Relaxation rate of a facilitated spin chain with additive rates

In equilibrium the sites of an infinite chain independently hold 0 or 1, with probabilities 1/5 and 4/5. Site i is redrawn at a rate equal to the number of the sets {i − 1, i + 3}, {i − 1, i + 1, i + 2} and {i + 1, i + 2, i + 3} that hold only 1's. Bound the generator's gap Δ.

All bounds are rounded outwards (lower ones down, upper ones up). The percentage width comes from the printed bounds, as does the percentage after “at least”, which is rounded down.

Minus the generator is H = Σhᵢ, where hᵢ = g(1 − average over site i), and the rate g depends on the context, which is written with a dot for that site. A site with 111 on its right is always mobile, so that string can spread to free any site, and only constants are invariant.

On 2 free sites (in parentheses) between fixed ones, the nonzero blocks of H are
0(00,01,10,11)111 (and 1 more with this spectrum): [[4,−4,0,0], [−1,5,0,−4], [0,0,12,−12], [0,−1,−3,4]]/5, characteristic polynomial x(25x³ − 125x² + 168x − 60), eigenvalues 0, 0.574, 1.36, 3.06
0(01,10,11)110 (and 1 more with this spectrum): [[4,0,−4], [0,4,−4], [−1,−1,2]]/5, eigenvalues 0, 4/5, 6/5
0(10,11)001 (and 6 more with this spectrum): [[4,−4], [−1,1]]/5, eigenvalues 0, 1
1(00,01,10,11)011: [[4,0,−4,0], [0,4,0,−4], [−1,0,5,−4], [0,−1,−1,2]]/5, characteristic polynomial x(x − 1)(5x² − 10x + 4), eigenvalues 0, (5 − √5)/5, 1, (5 + √5)/5
1(00,01,10,11)111: [[8,−4,−4,0], [−1,13,0,−12], [−1,0,13,−12], [0,−3,−3,6]]/5, characteristic polynomial x(5x − 13)(5x² − 27x + 30), eigenvalues 0, (27 − √129)/10, 13/5, (27 + √129)/10

On 3 free sites, the slowest blocks of H are
0(000,001,010,011,100,101,110,111)111: [[4,−4,0,0,0,0,0,0], [−1,5,0,−4,0,0,0,0], [0,0,12,−12,0,0,0,0], [0,−1,−3,8,0,0,0,−4], [0,0,0,0,8,−4,−4,0], [0,0,0,0,−1,13,0,−12], [0,0,0,0,−1,0,13,−12], [0,0,0,−1,0,−3,−3,7]]/5, eigenvalues 0, 0.401, 0.804, 1.40, 1.59, …
0(001,010,011,100,101,110,111)110: [[4,0,−4,0,0,0,0], [0,4,−4,0,0,0,0], [−1,−1,6,0,0,0,−4], [0,0,0,4,0,−4,0], [0,0,0,0,12,0,−12], [0,0,0,−1,0,5,−4], [0,0,−1,0,−3,−1,5]]/5, characteristic polynomial x(5x − 4)(3125x⁵ − 22500x⁴ + 57625x³ − 65750x² + 33120x − 5952), eigenvalues 0, 0.435, 0.623, 4/5, 1.36, …
1(000,001,010,011,100,101,110,111)110: [[4,0,0,0,−4,0,0,0], [0,8,0,−4,0,−4,0,0], [0,0,8,−4,0,0,−4,0], [0,−1,−1,14,0,0,0,−12], [−1,0,0,0,5,0,−4,0], [0,−1,0,0,0,13,0,−12], [0,0,−1,0,−1,0,6,−4], [0,0,0,−3,0,−3,−1,7]]/5, eigenvalues 0, 0.425, 0.960, 1.41, 1.57, …

Upper bounds. A test function Σₓe^(ikx)uₓ gives Δ ≤ f/S, its Dirichlet form over its variance, per site. Below, [w] is 1 where the string w occurs and 0 elsewhere. For u = [000000] at k = 0, f sums probability × rate × |change|² over one direction of each move that contributes: 00000(1→0)111 256/1953125 × 1/5 × 1. S is the Fourier sum of the covariances at all distances, and both come from unrounded values. The best few distinct bounds from each length of string, with k the best multiple of π/2 or π/3 for each u:
u | mean | covariance at distance 0, 1, … | k | S | f | Δ ≤
[0] | 1/5 | 4/25 | 0 | 4/25 | 832/3125 | 208/125
[00] | 1/25 | 24/625, 4/625 | 0 | 32/625 | 576/15625 | 18/25
[11] | 16/25 | 144/625, 64/625 | π | 16/625 | 576/15625 | 36/25
[000] | 1/125 | 124/15625, 24/15625, 4/15625 | 0 | 36/3125 | 576/78125 | 16/25
[001] | 4/125 | 484/15625, −16/15625, −16/15625 | π/3 | 484/15625 | 512/15625 | 128/121
[0000] | 1/625 | 0.00160, 0.000317, 24/390625, 4/390625 | 0 | 928/390625 | 256/390625 | 8/29
[00000] | 1/3125 | 0.000320, 0.0000639, 0.0000127, 2.46×10⁻⁶, … | 0 | 0.000479 | 0.000131 | 0.274
[000000] | 1/15625 | 0.0000640, 0.0000128, 2.56×10⁻⁶, 5.08×10⁻⁷, … | 0 | 23424/244140625 | 256/9765625 | 50/183
Optimizing u on 2, 3, 7, 9 sites (2, 4, 64, 256 parameters, 0.4 s) gives Δ ≤ 0.711, 0.560, 0.185, 0.170 at k = 0.

Lower bounds. Let εₘ be the least nonzero level of m consecutive terms with the worst fixed boundary. Terms more than 3 apart commute, so their products are ≥ 0, and ‖h‖ ≤ 3. Squaring the block and adding its translates, as Knabe did, then gives Δ ≥ (mεₘ − 3² × 3)/(m − 3), which no length below makes positive. More flexibly, a semidefinite program makes Σᵢⱼhᵢhⱼ/(m − |i − j|) − γΣhᵢ/m + Y⊗1 − 1⊗Y ≥ 0 on the block, where Y acts on the excited states of m − 1 terms, within each class of strings that they connect. Over all translates Y cancels and only distant products are missing, so H² ≥ γH and Δ ≥ γ.
m | largest matrix | εₘ ≥ | that boundary | unknowns in Y | γ | seconds
4 | 16 | 0.3003 | 0…110 | 179 | fails (≈ −0.042) | 0.09
5 | 32 | 0.2409 | 0…110 | 833 | 0.112 | 0.7
6 | 64 | 0.2096 | 0…110 | 3585 | 0.130 | 14
7 | 128 | 0.1916 | 0…110 | – | not run | 0.1
8 | 256 | 0.1801 | 0…110 | – | not run | 0.3

What mattered at m = 5. Each version of that inequality is limited by a worst block state (uncertified), whose products at distance 0, 1, … add up to about the best γ, in units of its energy. With Y = 0 it has 48, 27, 5, 13, 7% of its energy on successive terms, whereas Y forces equal shares.
version | % of its energy in the leading contexts | products by distance | γ
Y = 0 | 0·111: 78, 1·111: 18, 1·011: 3, 1·101: 1, the rest: <1 | 1.366, −0.312, −0.327, −1.218, 0.026 | none
no products beyond distance 3 | 0·111: 54, 1·011: 18, 1·001: 13, 1·110: 12, the rest: 3 | 1.0510, −0.5269, −0.0572, −0.4088 | 0.0581
full | 0·111: 83, 1·110: 5, 1·011: 4, 1·111: 4, the rest: 4 | 1.079, −0.518, −0.102, −0.364, 0.017 | 0.112

So 0.130 ≤ Δ ≤ 0.170, a width of 24% of the upper bound. The level ε₈ exceeds Δ by at least 5.9%.